Four strictly correlated electrons in a Gaussian cloud with a super-Gaussian core

In continuous three-dimensional space, four electrons have a density ρ that is the sum of a part ∝ exp(−r³), holding 1.5, and a part ∝ exp(−r²/4), holding 2.5. Pairs at distance d repel with w = exp(−d/5)/d. V is the least mean repulsion of any plan, a joint distribution of the 4 positions with density ρ.

Bounds on V are rounded outwards (lower ones down, upper ones up), and percentages come from the printed numbers.

A first bound uses only ∫r²ρ ≈ 1.5·0.903 + 2.5·6 ≈ 16.4. As Σ_{i<j} d² = 4Σ|r_i|² − |Σr_i|², the mean d² of the 6 pairs is at most (2/3)·16.4 ≈ 10.9, and since w is falling and convex in d², V is at least 6 times w at that d²: V ≥ 0.93.

Upper bounds. The mean number N(r) within r is 1, 2, … at r = 0.932, 1.48, 2.43. Cut ρ into 1600 thin shells of equal weight, deal them into 400 equally likely configurations, optimize each one's angles and rotate it at random. Placing electrons at N(r) = t, 1 + t, 2 + t, … for 0 < t < 1 gives V ≤ 1.386487, the zigzag t, 2 − t, 2 + t, 4 − t gives 1.344529, and annealing the deal gives 1.339658 (6 s).

Lower bounds. Suppose w ≥ g = u(r) + u(r′) + Σ_{l≤L} K_l(r, r′) P_l(cos θ) at all radii and mutual angles θ, where each kernel K_l is positive semidefinite. Summed over all pairs and self-pairs, its term is a sum of squared multipole moments, which average at least those of ρ (zero for l > 0). So V ≥ 3∫ρu + ½∬ρρK₀ − ½Σ∫ρK_l(r, r). A semidefinite program finds g in 18 radial splines, and interval arithmetic checks it everywhere, lowering it slightly where needed. Gaps to the best plan are relative to its repulsion:
L | unknowns | V ≥ | gap | time | g at r = r′ = 1.5
0 | 171 | 1.076092 | 20% | 5 s | 0.183
1 | 342 | 1.339385 | 0.020% | 7 s | 0.294 + 0.134 cos θ
2 | 513 | 1.339405 | 0.019% | 8 s | 0.294 + 0.134 cos θ
3 | 684 | no gain | 0.019% | 9 s | 0.294 + 0.134 cos θ
Terms of g under 0.0005 in size are left out.

So 1.339405 ≤ V ≤ 1.339658. What follows is uncertified.

The bound's derivative approximates the Kantorovich potential v = δV/δρ; a trap −v would balance the repulsion. The last three columns are averages over the best plan, for an electron at r and for the count within r:
r | N(r) | ρ | v − v(3.7) | outward force | distance to nearest neighbour | count's variance
0.5 | 0.20 | 0.37 | 0.989 | 0.34 | 1.8 | 0.16
0.75 | 0.61 | 0.28 | 0.893 | 0.42 | 1.7 | 0.24
0.93 | 1.00 | 0.21 | 0.814 | 0.45 | 1.7 | 0.23
1.1 | 1.37 | 0.14 | 0.739 | 0.45 | 1.9 | 0.25
1.3 | 1.74 | 0.077 | 0.650 | 0.43 | 1.8 | 0.39
1.7 | 2.25 | 0.030 | 0.488 | 0.38 | 2.0 | 0.35
2 | 2.57 | 0.021 | 0.381 | 0.33 | 2.2 | 0.31
2.4 | 2.97 | 0.013 | 0.261 | 0.27 | 2.5 | 0.16
2.9 | 3.40 | 0.0069 | 0.141 | 0.21 | 2.9 | 0.24
3.7 | 3.81 | 0.0018 | 0 | 0.14 | 3.6 | 0.16

How closely the rounded series for g follow w at r = r′ = 1.5:
θ | w | L = 1 | L = 2
15° | 2.361 | 0.423 | 0.423
30° | 1.103 | 0.410 | 0.410
45° | 0.692 | 0.389 | 0.389
60° | 0.494 | 0.361 | 0.361
75° | 0.380 | 0.329 | 0.329
90° | 0.308 | 0.294 | 0.294
105° | 0.261 | 0.259 | 0.259
120° | 0.229 | 0.227 | 0.227
150° | 0.193 | 0.178 | 0.178
180° | 0.183 | 0.160 | 0.160

Each program's dual is a relaxed pair distribution. In any plan 4 + 2⟨Σ_{i<j} P_l(cos θ)⟩ is a mean square, but these distributions need to keep it nonnegative only for l ≤ L:
l | L = 1 | L = 2 | plan
1 | 0.3 | 0.3 | 0.3
2 | 1.2 | 1.2 | 1.1
3 | 6 | 6 | 7
4 | 4 | 5 | 4
5 | 2.7 | 2.5 | 3
6 | 5 | 5 | 4

Some of the plan's configurations, as radii and angles from the outermost, with their repulsion before rounding:
2.6 at 0°, 2.0 at 119°, 1.6 at 112°, 0.39 at 77°: repulsion 1.35
3.3 at 0°, 1.6 at 113°, 1.5 at 110°, 0.57 at 70°: repulsion 1.34
2.8 at 0°, 2.3 at 126°, 1.0 at 99°, 0.70 at 88°: repulsion 1.35
2.9 at 0°, 2.3 at 127°, 0.92 at 95°, 0.80 at 90°: repulsion 1.35
4.0 at 0°, 1.3 at 103°, 1.2 at 101°, 0.89 at 83°: repulsion 1.33